An electron in an island with two mirror planes and 10 facets

In nm, the crystal is cut out by z ≥ 0, x ≤ 3, z ≤ 4, x + y + z ≤ 6 and y + 2z ≤ 9, with their images under sign changes of x and y. Bound the lowest eigenvalue λ of the continuum −∇² with hard walls, and the confinement energy 38.1λ/m meV for an effective mass of m = 0.25 electron masses.

Bounds are rounded outwards (lower ones down, upper ones up). Gaps, percentages and energies in meV come from the printed bounds.

facet | copies | corners | area | distance from (0, 0, 2) | copies×area/distance
z = 0 | 1 | (−3, −3, 0), (0, −6, 0), (3, −3, 0), (3, 3, 0), (0, 6, 0), (−3, 3, 0) | 54 | 2 | 27
x = 3 | 2 | (3, −3, 0), (3, 3, 0), (3, 0, 3) | 9 | 3 | 6
z = 4 | 1 | (−1, −1, 4), (1, −1, 4), (2, 0, 4), (1, 1, 4), (−1, 1, 4), (−2, 0, 4) | 6 | 2 | 3
x + y + z = 6 | 4 | (3, 3, 0), (0, 6, 0), (0, 3, 3), (1, 1, 4), (2, 0, 4), (3, 0, 3) | 11√3 | 4√3/3 | 33
y + 2z = 9 | 2 | (−1, 1, 4), (1, 1, 4), (0, 3, 3) | √5 | √5 | 2

The volume is 36 + 18 + 4 + 176/3 + 10/3 = 120, and a ball of that volume has a lower level (Faber–Krahn), so λ ≥ 1.054. A trial state that is constant on scaled copies of the surface gives λ ≤ π²Σ(area/distance)/(3×volume) ≈ π²×71.000/(3×120.00), at most 1.947.

The section at height z has the area S = 54 − 12z for 0 ≤ z ≤ 3 and 54 − 12z for 3 ≤ z ≤ 4. By Faber–Krahn in the plane it costs at least V = (2.4048255…)²π/S, so the lowest level of −f″ + Vf is a lower bound. With each slab's least V, integrate −f″ + Vf = 1.22f downwards from f(4) = 0:

down to z | largest S | V ≥ | −f′/f
3.75 | 9.000 | 2.01 | 4.07
3.5 | 12.00 | 1.51 | 2.06
3.25 | 15.00 | 1.21 | 1.36
3 | 18.00 | 1.00 | 0.971
2.75 | 21.00 | 0.865 | 0.708
2.5 | 24.00 | 0.757 | 0.502
2.25 | 27.00 | 0.672 | 0.322
2 | 30.00 | 0.605 | 0.154
1.75 | 33.00 | 0.550 | −0.015
1.5 | 36.00 | 0.504 | −0.198
1.25 | 39.00 | 0.465 | −0.410
1 | 42.00 | 0.432 | −0.682
0.75 | 45.00 | 0.403 | −1.08
0.5 | 48.00 | 0.378 | −1.78
0.25 | 51.00 | 0.356 | −3.65
0 | 54.00 | 0.336 | −54

With no node, λ ≥ 1.22. Among states even under x → −x and y → −y, Liu's Crouzeix–Raviart bound (9621 faces) puts the first two levels above 1.26 and 2.57. Given the second, Lehmann–Goerisch turns each Ritz upper bound into a lower one, here with polynomials on 42 tetrahedra:

degree | functions | lower | upper | gap/upper | time
2 | 46 | 1.33 | 1.44 | 7.6% | 10 ms
3 | 165 | 1.3849 | 1.3883 | 0.24% | 20 ms
4 | 404 | 1.38645 | 1.38704 | 0.043% | 40 ms
6 | 1410 | 1.386754 | 1.386843 | 0.0064% | 0.2 s

With 1.386754 ≤ λ ≤ 1.386843, the energy is 211.341 to 211.355 meV, of which Faber–Krahn proves 76% and the slices 88%. The lowest level that is odd under x → −x lies in [2.4848, 2.4876], by the same method, so it is 167.32 to 167.77 meV higher. The lowest level that is odd under y → −y lies in [2.3313, 2.3332], by the same method, so it is 143.93 to 144.24 meV higher.